Nucleation of superconductivity in a film in a stepped magnetic field

The linearized Ginzburg–Landau operator H = −∂²/∂x² + (−i∂/∂y − A(x))² + V(x) acts in the continuum strip, with ∂ψ/∂x = 0 at x = 0 and ∂ψ/∂x = 0 at x = 3. The field B = A′ is 0 for 0 < x < 1 and 1 for 1 < x < 3, and A(0) = 0. V is 0.5 for 0 < x < 1, and otherwise 0. Enclose E, the bottom of the spectrum.

Bounds are rounded outwards (lower ones down, upper ones up), and the least values of G and the parabolas' minima are rounded down. Gaps come from the printed numbers.

Here A = 0 and x − 1 in turn. For ψ = e^(iky)f(x), the potential for f is (A − k)² + V, with lowest level E(k).

From above, take f = 10 + 3x − x² on 0 < x < 3.
x | ∫f² | ∫f′² | ∫Af² | ∫A²f²
0 to 1 | 3751/30 | 13/3 | 0 | 0
1 to 3 | 4096/15 | 14/3 | 3868/15 | 34624/105
The best k is ⟨A⟩ ≈ 0.64774, with energy 0.0226 + 0.8283 − 0.4196 + 0.1570 (the last from V), so E ≤ 0.589.

At k = 1.1, for any continuous F, expanding ∫(f′ + Ff)² ≥ 0 bounds E(k) by the least of G = F′ − F² + (A − 1.1)² + V.
x | F | G | least
0 to 0.25 | −1.2x | 0.51 − 1.44x² | 0.420
0.25 to 0.5 | −0.06 − 0.96x | 0.7464 − 0.1152x − 0.9216x² | 0.458
0.5 to 0.75 | −0.16 − 0.76x | 0.9244 − 0.2432x − 0.5776x² | 0.417
0.75 to 1 | −0.34 − 0.52x | 1.0744 − 0.3536x − 0.2704x² | 0.450
1 to 1.25 | −1.18 + 0.32x | 3.3376 − 3.4448x + 0.8976x² | 0.434
1.25 to 1.5 | −1.43 + 0.52x | 2.8851 − 2.7128x + 0.7296x² | 0.457
1.5 to 1.75 | −1.49 + 0.56x | 2.7499 − 2.5312x + 0.6864x² | 0.422
1.75 to 2 | −1.49 + 0.56x | 2.7499 − 2.5312x + 0.6864x² | 0.416
2 to 2.25 | −1.49 + 0.56x | 2.7499 − 2.5312x + 0.6864x² | 0.433
2.25 to 2.5 | −1.31 + 0.48x | 3.1739 − 2.9424x + 0.7696x² | 0.449
2.5 to 2.75 | −0.81 + 0.28x | 4.0339 − 3.7464x + 0.9216x² | 0.427
2.75 to 3 | −0.04 | 4.4084 − 4.2x + x² | 0.420
The boundary terms have the right sign, as F(0) = 0 ≥ 0 and F(3) = −0.04 ≤ 0, so E(1.1) ≥ 0.416, against an uncertified estimate of 0.548.

A ranges from 0 to 2, and beyond those k the potential only rises. In between, E(k) − k² is a minimum of functions linear in k, so it's concave and lies above its chords. Fine step potentials bound E(k) at each node:
k | E(k) ≥ | parabola below E back to the last node (rounded) | its minimum
0 | 0.685 | – | –
0.5 | 0.576 | k² − 0.7180k + 0.6850 | 0.556 at 0.36
0.7 | 0.566 | k² − 1.2500k + 0.9510 | 0.560 at 0.63
0.9 | 0.554 | k² − 1.6600k + 1.2380 | 0.549 at 0.83
1 | 0.549 | k² − 1.9500k + 1.4990 | 0.548 at 0.98
1.05 | 0.548 | k² − 2.0700k + 1.6190 | 0.547 at 1.035
1.11 | 0.548 | k² − 2.1600k + 1.7135 | 0.547 at 1.080
1.2 | 0.552 | k² − 2.2656k + 1.8307 | 0.547 at 1.133
1.4 | 0.585 | k² − 2.4350k + 2.0340 | 0.551 at 1.22
2 | 0.995 | k² − 2.7167k + 2.4283 | 0.585 at 1.4
The weakest stretch, 1.05 to 1.11, gives E ≥ 0.547.

Finite elements at k = 1.088 give E ≤ 0.548166. Adding nodes where the bound is weakest, with each E(k) bounded to five places:
nodes | weakest k | lower | gap/max abs(B) | seconds
2 | 0.92 | −0.17 | 0.72 | 0.06
4 | 1.25 | 0.43 | 0.12 | 0.09
7 | 1.32 | 0.536 | 0.012 | 0.1
11 | 1.13 | 0.54768 | 4.9e-4 | 0.2
14 | 1.09 | 0.548082 | 8.4e-5 | 0.3
With 14 nodes, the parabolas stay above the unrounded upper bound outside [1.071, 1.11], so any minimizing k lies there.

At k = 1.088, ⟨x⟩ ≈ 2.05, ⟨(A − k)²⟩ ≈ 0.355 and E″ ≈ 0.54, and the regions hold 0.0837 and 0.9163 of the state (uncertified).